Hydrogen in a hard sphere with a field gradient, a rhombic field and a magnetic field

In atomic units and without spin, H = ½(p + A)² − 1/r + 0.003(2z² − x² − y²) + 0.02(x² − y²), with A = 0.05(−y, x, 0), in the continuum ball r < 6, with ψ = 0 at its wall. Enclose E, the lowest level with L_z ≡ 1 mod 2 and even parity in z. Levels are counted within that sector.

Bounds are rounded outwards (lower ones and floors down, upper ones up). Gaps come from the printed numbers.

Split off U = 0.003(2z² − x² − y²) + 0.02(x² − y²) + 0.00125(x² + y²), which is at least −0.108 − 0.72 = −0.828 in the ball. The rest, including 0.05L_z, separates, and local energies bound its first levels:
level | orbital (m) | at least | with U = −0.828
1 | 2p (−1) | −0.1056 | −0.9336
2 | 2p (1) | −0.0056 | −0.8336
3 | 4f (−3) | 0.2715 | −0.5565
4 | 4f (−1) | 0.3715 | −0.4565
5 | 3p (−1) | 0.3715 | −0.4565
6 | 4f (1) | 0.4715 | −0.3565
7 | 3p (1) | 0.4715 | −0.3565
8 | 4f (3) | 0.5715 | −0.2565
9 | 6h (−5) | 0.7329 | −0.0951
10 | 6h (−3) | 0.8329 | 0.0049
11 | 6h (−1) | 0.9329 | 0.1049
12 | 6h (1) | 1.0329 | 0.2049

Try f = r(6 − r)Y(1, −1), where Y(ℓ, m) are normalized spherical harmonics with Condon–Shortley signs.
  (2z² − x² − y²)Y(1, −1) = r²[−(2/5)Y(1, −1) + (6√14/35)Y(3, −1)], and ⟨r²⟩ = 15.
  (x² − y²)Y(1, −1) = r²[−(2/5)Y(1, 1) + (√14/35)Y(3, 1) + (√210/35)Y(3, −3)], and ⟨r²⟩ = 15.
  (x² + y²)Y(1, −1) = r²[(4/5)Y(1, −1) − (2√14/35)Y(3, −1)], and ⟨r²⟩ = 15.
With ⟨½p²⟩ = 7/24 and ⟨1/r⟩ = 7/24, E ≤ 7/24 − 7/24 − 0.05 − 0.018 + 0.015 ≤ −0.0530, and the variance is 0.08117. Temple's bound E ≥ ⟨H⟩ − variance/(ρ − ⟨H⟩) needs a floor ρ under level 2 but above ⟨H⟩, and −0.8336 is too low.

To raise it, replace U by sU − 0.828(1 − s), so that every level rises with s. A floor ρ for one level then stays valid at larger s. There, each negative root of (H − ρ)v = μ(H − ρ)²v in a basis gives a floor ρ + 1/μ for one of the levels below (Lehmann). With 336 polynomials, and each s chosen beforehand from their Ritz values:
s | floor used | new floors, from level 1 | seconds, given the matrices
0.1 | 0.2049 for level 12 | −0.8521, −0.7506, −0.4768, −0.3752, −0.3704, −0.2749, −0.2694, −0.1742, −0.0151, 0.0888, 0.1912 | 0.05
0.2 | 0.1912 for level 11 | −0.7726, −0.6667, −0.4001, −0.2944, −0.2857, −0.1933, −0.1815, −0.0897, 0.0640, 0.1712 | 0.05
0.3 | 0.1712 for level 10 | −0.6951, −0.5822, −0.3261, −0.2146, −0.2023, −0.1116, −0.0931, −0.0033, 0.1421 | 0.05
0.45 | 0.1421 for level 9 | −0.5823, −0.4547, −0.2190, −0.0973, −0.0794, 0.0112, 0.0404, 0.1293 | 0.05
0.5 | 0.1293 for level 8 | −0.5455, −0.4121, −0.1841, −0.0589, −0.0389, 0.0521, 0.0850 | 0.05
0.6 | 0.0521 for level 6 | −0.4730, −0.3268, −0.1153, 0.0169, 0.0412 | 0.04
0.75 | 0.0169 for level 4 | −0.3670, −0.1993, −0.0139 | 0.04
0.95 | −0.0139 for level 3 | −0.2305, −0.0306 | 0.04
With ρ = −0.0306 as the floor for level 2, the single function f gives E ≥ −0.05300 − 0.08117/0.0224 ≥ −3.7. Four orthogonal functions, each normalized, do better:
function | row of H | row of H² | coefficient
r(6 − r)Y(1, 1) | 0.0470, −0.1200, −0.0558, 0 | 0.0834, −0.0172, −0.0753, −0.0253 | 3
r(6 − r)Y(1, −1) | −0.1200, −0.0530, 0.1707, 0.1373 | −0.0172, 0.0840, 0.1781, 0.0619 | 10
r(6 − r)(r − 15/4)Y(1, −1) | −0.0558, 0.1707, 0.4805, 0.1064 | −0.0753, 0.1781, 0.7703, 0.1694 | −2
r³(6 − r)Y(3, −3) | 0, 0.1373, 0.1064, 0.3663 | −0.0253, 0.0619, 0.1694, 0.5207 | −1
That mixture has ⟨H⟩ ≈ −18.2675/114 ≈ −0.1602, ⟨H²⟩ ≈ 5.0915/114 ≈ 0.0447 and variance 0.0190, so −0.31 ≤ E ≤ −0.16.

Lehmann's lower bound is Temple's for the best mixture. Here it and Ritz's upper bound use polynomials in r, x, y and z that vanish at the wall, and Δ ≈ 0.208 is the distance to level 2.
degree | functions | Lehmann from −0.0306 | Ritz | gap/Δ | seconds, given the matrices
2 | 2 | −0.63 | −0.13 | 2.4 | 0.004
3 | 4 | −0.31 | −0.15 | 0.77 | 0.004
4 | 10 | −0.249 | −0.188 | 0.29 | 0.003
5 | 16 | −0.206 | −0.194 | 0.058 | 0.003
6 | 28 | −0.2028 | −0.1964 | 0.031 | 0.004
8 | 60 | −0.19748 | −0.19707 | 0.0020 | 0.006
10 | 110 | −0.1971043 | −0.1970946 | 4.7e-5 | 0.01
12 | 182 | −0.19709510 | −0.19709498 | 5.8e-7 | 0.02
The first floor, −0.8336, is below E itself.

The best function has ⟨2z² − x² − y²⟩ ≈ −7.63 (f has −6.00), ⟨x² − y²⟩ ≈ −7.81 (f has 0) and ⟨x² + y²⟩ ≈ 11.3 (f has 12.0), and its largest weights are 0.6880 on Y(1, −1), 0.2279 on Y(1, 1), 0.0588 on Y(3, −3), 0.0093 on Y(3, −1) and 0.0075 on Y(3, 3) (uncertified).

Scaling the applied fields:
factor | steps in s | level 2's floor before | after | lower | upper
0.1 | 1 | −0.1334 | −0.0472 | −0.066857 | −0.066856
0.3 | 1 | −0.2890 | −0.0314 | −0.090994 | −0.090993
0.7 | 5 | −0.6002 | −0.0042 | −0.146776 | −0.146775
1 | 8 | −0.8336 | −0.0306 | −0.197096 | −0.197094
At factor 1.3 no bound was found.